(A + E)⊗e pseudo-Jahn–Teller model: seventh level of a sector

A level |s⟩ (σz = −1) and two degenerate levels |i⟩ (σz = +1) are mixed by two degenerate vibrations aᵢ. Their number of quanta, N = Σaᵢ†aᵢ, has no cut-off, and in units of one quantum
H = N + 0.1σz + 0.4Σᵢ(|s⟩⟨i| + |i⟩⟨s|)(aᵢ + aᵢ†).
Enclose the seventh-lowest eigenvalue E among the states that H connects to |s⟩ with no quanta.

Bounds are rounded outwards (lower ones down, upper ones up). Gaps come from the printed numbers.

Rotations and reflections leave one state for each N: (Σaᵢ†²)ʲ on the starting state for N = 2j, and Σaᵢ†|i⟩⟨s| on that for N = 2j+1. Raising an |s⟩ state gives Σaᵢaᵢ† = N + 2 as the squared norm, and lowering it gives N. In this chain d(n) = ⟨n|H|n⟩ and β(n) = ⟨n−1|H|n⟩², counting sites from 0.
d(2j) = 2j − 0.1, β(2j) = 0.16(2j).
d(2j+1) = (2j+1) + 0.1 = 2j + 1.1, β(2j+1) = 0.16(2j+2).
Thus d = −0.1, 1.1, 1.9, 3.1, 3.9, 5.1, 5.9, 7.1, … and β = 0, 0.32, 0.32, 0.64, 0.64, 0.96, 0.96, 1.28, ….

For any weight q > 0, a link can lower the energy by at most qψ(n)² + (β/q)ψ(n−1)², by a completed square. So H ≥ diag R, with R(n) = d(n) − q(n) − β(n+1)/q(n+1) and q(0) = 0. For the tail, q(2j) = 0.125(2j) and q(2j+1) = 0.16(2j+2) give
R(2j) = 2j − 0.1 − 0.125(2j) − 1 = 1.75j − 1.1,
R(2j+1) = 2j + 1.1 − 0.16(2j+2) − 1.28 = 1.68j − 0.5.
Beyond site 12, R(n) ≥ R(13) = 9.58 ≥ x = 5.888, so there the pivots of H − x, eliminated inwards by p(n) = d(n) − x − β(n+1)/p(n+1), are at least q(n). From q(13) = 2.24, rounding down:
p(12): 6.012 − 2.24/2.24 → 5.012
p(11): 5.212 − 1.92/5.012 → 4.828
p(10): 4.012 − 1.92/4.828 → 3.614
p(9): 3.212 − 1.6/3.614 → 2.769
p(8): 2.012 − 1.6/2.769 → 1.434
p(7): 1.212 − 1.28/1.434 → 0.319
p(6): 0.012 − 1.28/0.319 → −4.001
p(5): −0.788 + 0.96/4.001 → −0.549
p(4): −1.988 + 0.96/0.549 → −0.24
p(3): −2.788 + 0.64/0.24 → −0.122
p(2): −3.988 + 0.64/0.122 → 1.257
p(1): −4.788 − 0.32/1.257 → −5.043
p(0): −5.988 + 0.32/5.043 → −5.925
With six negative pivots, Sylvester's law of inertia allows at most six levels below x, so E ≥ 5.888.

Cutting the chain after site 12 can only raise each level (Ritz). At x = 5.89, rounding up:
p(12): 6.01 → 6.01
p(11): 5.21 − 1.92/6.01 → 4.891
p(10): 4.01 − 1.92/4.891 → 3.618
p(9): 3.21 − 1.6/3.618 → 2.768
p(8): 2.01 − 1.6/2.768 → 1.432
p(7): 1.21 − 1.28/1.432 → 0.317
p(6): 0.01 − 1.28/0.317 → −4.027
p(5): −0.79 + 0.96/4.027 → −0.551
p(4): −1.99 + 0.96/0.551 → −0.247
p(3): −2.79 + 0.64/0.247 → −0.198
p(2): −3.99 + 0.64/0.198 → −0.757
p(1): −4.79 + 0.32/0.757 → −4.367
p(0): −5.99 + 0.32/4.367 → −5.916
Seven are negative, so E < 5.89.

Likewise, with more digits and enough sites to converge, for levels 1 to 8:
level | uncoupled | lower | upper
1 | −0.1 | −0.3478 | −0.3477
2 | 1.1 | 0.9210 | 0.9211
3 | 1.9 | 1.8071 | 1.8072
4 | 3.1 | 2.8343 | 2.8344
5 | 3.9 | 3.8702 | 3.8703
6 | 5.1 | 4.7971 | 4.7972
7 | 5.9 | 5.8890 | 5.8891
8 | 7.1 | 6.7911 | 6.7912
Levels 2 and 3 stay at least 0.886 apart.

Levels 6 to 8 have the mean spacing D ≈ 0.997. Each row is a separate certificate, whose pivots keep more digits than the worked ones.
last site kept | lower (pivots) | upper (chain cut there) | gap/D | time
6 | 4.54 (tail) | 6.69 | 2.2 | 3 ms
7 | 5.75 | 6.17 | 0.42 | 3 ms
9 | 5.842 | 5.903 | 0.061 | 3 ms
10 | 5.8857 | 5.8906 | 0.0049 | 4 ms
12 | 5.889015 | 5.889039 | 2.4e-5 | 5 ms
14 | 5.889031571 | 5.889031612 | 4.1e-8 | 3 ms
(tail): set by the least R further out.

The uncertified eigenvector's largest weights are 36% on site 5, 28% on site 7 and 17% on site 8, with ⟨N⟩ ≈ 6.12 and ⟨σz⟩ ≈ 0.374.